Weighted clusters for the spin-1/2 J–Q model on the pyrochlore lattice, Q = 2

Spins 1/2 sit on the infinite pyrochlore lattice (corner-sharing tetrahedra). Its 3D cell has four sites (A1 to A4), and A2(0,0,−1) is A2 shifted by (0,0,−1) cells. Each cell's twelve bonds are equivalent, with J = 1: A1–A2, A1–A2(0,0,−1), A1–A3, A1–A3(1,0,0), A1–A4, A1–A4(0,1,0), A2–A3, A2–A3(1,0,1), A2–A4, A2–A4(0,1,1), A3–A4, A3–A4(−1,1,0).
H = Σ J Sᵢ·Sⱼ − Q Σ R counts each bond once, with Q = 2 and ħ = 1. Each cell has a term R on the rings A1–A2(0,0,−1)–A3(1,0,0)–A4(0,1,0), A1–A2(0,0,−1)–A4(0,1,0)–A3(1,0,0), A1–A2–A3–A4, A1–A2–A4–A3, A1–A3–A2–A4 and A1–A3(1,0,0)–A2(0,0,−1)–A4(0,1,0). On a ring 1–2–3–4, R = Π₁₂Π₃₄ + Π₁₄Π₂₃, with the singlet projector Πᵢⱼ = 1/4 − Sᵢ·Sⱼ. Bound the ground-state energy per site, e.

Bounds are rounded outwards (lower ones down, upper ones up), and a tiny safety margin can shift even round values. Gaps and percentages come from the printed numbers.

Let c be the mean of ⟨S·S⟩ over the bonds and r that of ⟨R⟩ over the rings. Then e = 3c − 3r. One bond has S·S = −3/4, 1/4 at total spin 0, 1, with levels −0.75, 0.25. R lies between 0 and 3/2. Term by term, e ≥ −3 × 0.75 − (3/2) × 3 = −6.7500.

Any state bounds e from above. These repeat a unit along the given cell vectors, perhaps with commuting or disjoint gates on top, so that interval arithmetic can evaluate them on the infinite lattice.
optimized unit | repeated by | e ≤
four unentangled spins | (1,0,0) (0,1,0) (0,0,1) | −1.25 + 10⁻⁶
one 16-site cluster | (1,1,1) (1,−1,1) (1,−1,−1) | −2.0943
one 16-site cluster joined by three 4-site gates | (1,1,1) (1,−1,1) (1,−1,−1) | −2.0943

For Anderson's cluster bound, spread one cell's total couplings, 12 for c and −12 for r, over the matching terms in a cluster, to make an operator W. Averaged over its symmetry copies, ⟨W⟩ = 4e in the ground state, so e ≥ λ/4 for its lowest eigenvalue λ. The weights can be tuned, and other terms added with weights that cancel over equivalent places, since neither changes that average. These are six of 40 clusters tried with tuned weights, each the best trade-off of bound and simplicity in its size range, except III, picked as a weaker contrast:
I, A1 with five of its six neighbours: A1, A2(0,0,−1), A3(1,0,0), A4(0,1,0), A3, A4
II, A1 with its six neighbours: A1, A2, A3, A4, A2(0,0,−1), A3(1,0,0), A4(0,1,0)
III, a bond with four of its eight neighbours and two further sites: A1, A2, A3, A4, A1(0,0,1), A2(0,0,−1), A3(1,−1,0), A4(−1,1,0)
IV, a tetrahedron with six of its twelve neighbours: A1, A2, A3, A4, A1(0,0,1), A3(1,0,1), A4(0,1,1), A2(0,0,−1), A2(−1,0,−1), A2(0,−1,−1)
V, A1 with its six neighbours and six further sites: A1, A2(0,0,−1), A3(1,0,0), A4(0,1,0), A2, A3, A4, A1(0,0,−1), A3(0,0,−1), A4(0,0,−1), A1(0,0,1), A3(1,0,1), A4(0,1,1)
VI, a bond with its eight neighbours and six further sites: A1, A2, A3, A4, A1(0,0,1), A2(0,0,−1), A1(0,0,−1), A2(0,0,1), A3(1,0,0), A4(0,1,0), A3(1,0,1), A4(0,1,1), A3(0,0,1), A3(0,0,−1), A4(0,0,1), A4(0,0,−1)

The table has certified lower bounds on e, with the number of free weights in brackets. The gap is from a row's best bound to the best trial state's energy, relative to 1.7193, that state's depth below the infinite-temperature energy −0.375.
cluster | sites | bonds | equal weights | tuned weights | added pair terms | added four-site terms | gap | seconds
I | 6 | 9 | −3.7501 | −3.0362 (5) | −3.0362 (6) | −2.8993 (17) | 47% | 0.1
II | 7 | 12 | −2.8751 | −2.5385 (1) | none free | none free | 26% | <0.1
III | 8 | 10 | −3.5125 | −3.4485 (2) | none free | −3.4485 (3) | 79% | 0.2
IV | 10 | 15 | −2.9620 | −2.5385 (5) | −2.5385 (7) | −2.5383 (25) | 26% | 0.6
V | 13 | 24 | −2.8120 | −2.5067 (8) | −2.5032 (16) | not run | 24% | 2
VI | 16 | 30 | −2.8706 | −2.5053 (12) | −2.4949 (26) | not run | 23% | 31
On VI, tuned weights close 47% of the gap from −2.8706 and added pair terms 1.3%. The 7 sites of II beat the 8 of III by 0.91.

Number the sites of V from 1 to 13. Each row's terms share its weight evenly.
for | terms | equal weight | mean in a ground state of that W | tuned weight
c | 1–2, 1–5 | 1 | −0.384 | 4.84
c | 1–3, 1–4, 1–6, 1–7 | 2 | 0.000 | 2.35
c | 2–3, 2–4, 5–6, 5–7 | 2 | 0.000 | 2.84
c | 2–8, 5–11 | 1 | −0.193 | 2.5
c | 2–9, 2–10, 5–12, 5–13 | 2 | −0.193 | 5
c | 3–4, 6–7 | 1 | −0.750 | −2
c | 8–9, 8–10, 11–12, 11–13 | 2 | −0.250 | −2.35
c | 9–10, 12–13 | 1 | −0.250 | −1.18
r | 1–2–3–4, 1–2–4–3, 1–3–2–4, 1–5–6–7, 1–5–7–6, 1–6–5–7 | −6 | 0.634 | −7.93
r | 8–2–9–10, 8–2–10–9, 8–9–2–10, 11–5–12–13, 11–5–13–12, 11–12–5–13 | −6 | 0.830 | −4.07
Equal weights let c be −0.750 on 3–4 but 0.000 on the equivalent 2–3. Tuning gives these two terms the weights −1.0 and 0.71, and both means become −0.181 in a mixture of the tuned W's lowest states. For total Sᶻ = 1/2, 3/2, 5/2, 7/2, 9/2, W's lowest levels are −10.0295, −10.0290, −10.0269, −10.0201, −6.7816, and no other sector goes below the least of them. With these rounded weights, interval Cholesky factorization proves W ≥ −10.0296, so e ≥ −2.5074. The table's −2.5067 comes from a separate certificate, with the weights tuned to seven decimals.

That optimum still tells apart operators that the lattice makes equivalent. Added terms equalize the set below, the best of up to four tried, using four of the eight further free weights.
added terms | mean beforehand | weight
S·S on 1–9, 1–10, 1–12, 1–13 | 0.039 | −0.38
S·S on 2–6, 2–7, 3–5, 4–5 | 0.066 | 0.84
S·S on 3–7, 4–6 | 0.021 | 0
S·S on 3–8, 4–8, 6–11, 7–11 | 0.035 | 0.06
S·S on 3–10, 4–9, 6–13, 7–12 | 0.035 | −0.52
The ten earlier weights are now 5, 3.05, 2.42, 2.37, 4.52, −1.8, −2.36, −1.2, −7.98, −4.02. With this rounding, W ≥ −10.0154, so e ≥ −2.5039, a gain of 0.0035. The table's −2.5032 comes from a separate certificate, with all 16 free weights tuned to seven decimals.

The best lower bound is the table's entry for VI with added pair terms, whose certificate isn't printed. So −2.4949 ≤ e ≤ −2.0943, which is 0.8443 to 1.2449 below the unentangled state's −1.25. Diagonalizing 20 sites with periods (1,0,2) (1,−1,−1) (0,2,1) gives an uncertified −2.3409.
uncertified mean | optimum of cluster VI | best trial state | difference × coefficient in e
c | −0.1800 | −0.1308 | 0.1476
r | 0.6516 | 0.5674 | 0.2526
The last column adds up to 0.4002, which differs from cluster VI's gap of 0.4006 owing to rounding.

Retuning cluster V, without added terms, at other values of Q gives these bounds, beside its uncertified means:
Q | e ≥ | c | r
0.5 | −1.0384 | −0.18 | 0.65
1 | −1.5260 | −0.18 | 0.65
1.5 | −2.0158 | −0.18 | 0.65
2.5 | −2.9981 | −0.18 | 0.66
3 | −3.4898 | −0.18 | 0.66
4 | −4.4737 | −0.18 | 0.66
Used as a trial state at another Q, the original ground state has energy e + (−1.5 r)(Q − 2), which can't be below that row's bound. Since e ≤ −2.0943, Q = 4 gives r ≤ (−4.4737 + 2.0943)/(−3) ≤ 0.794 and Q = 0.5 gives r ≥ (−1.0384 + 2.0943)/2.25 ≥ 0.469.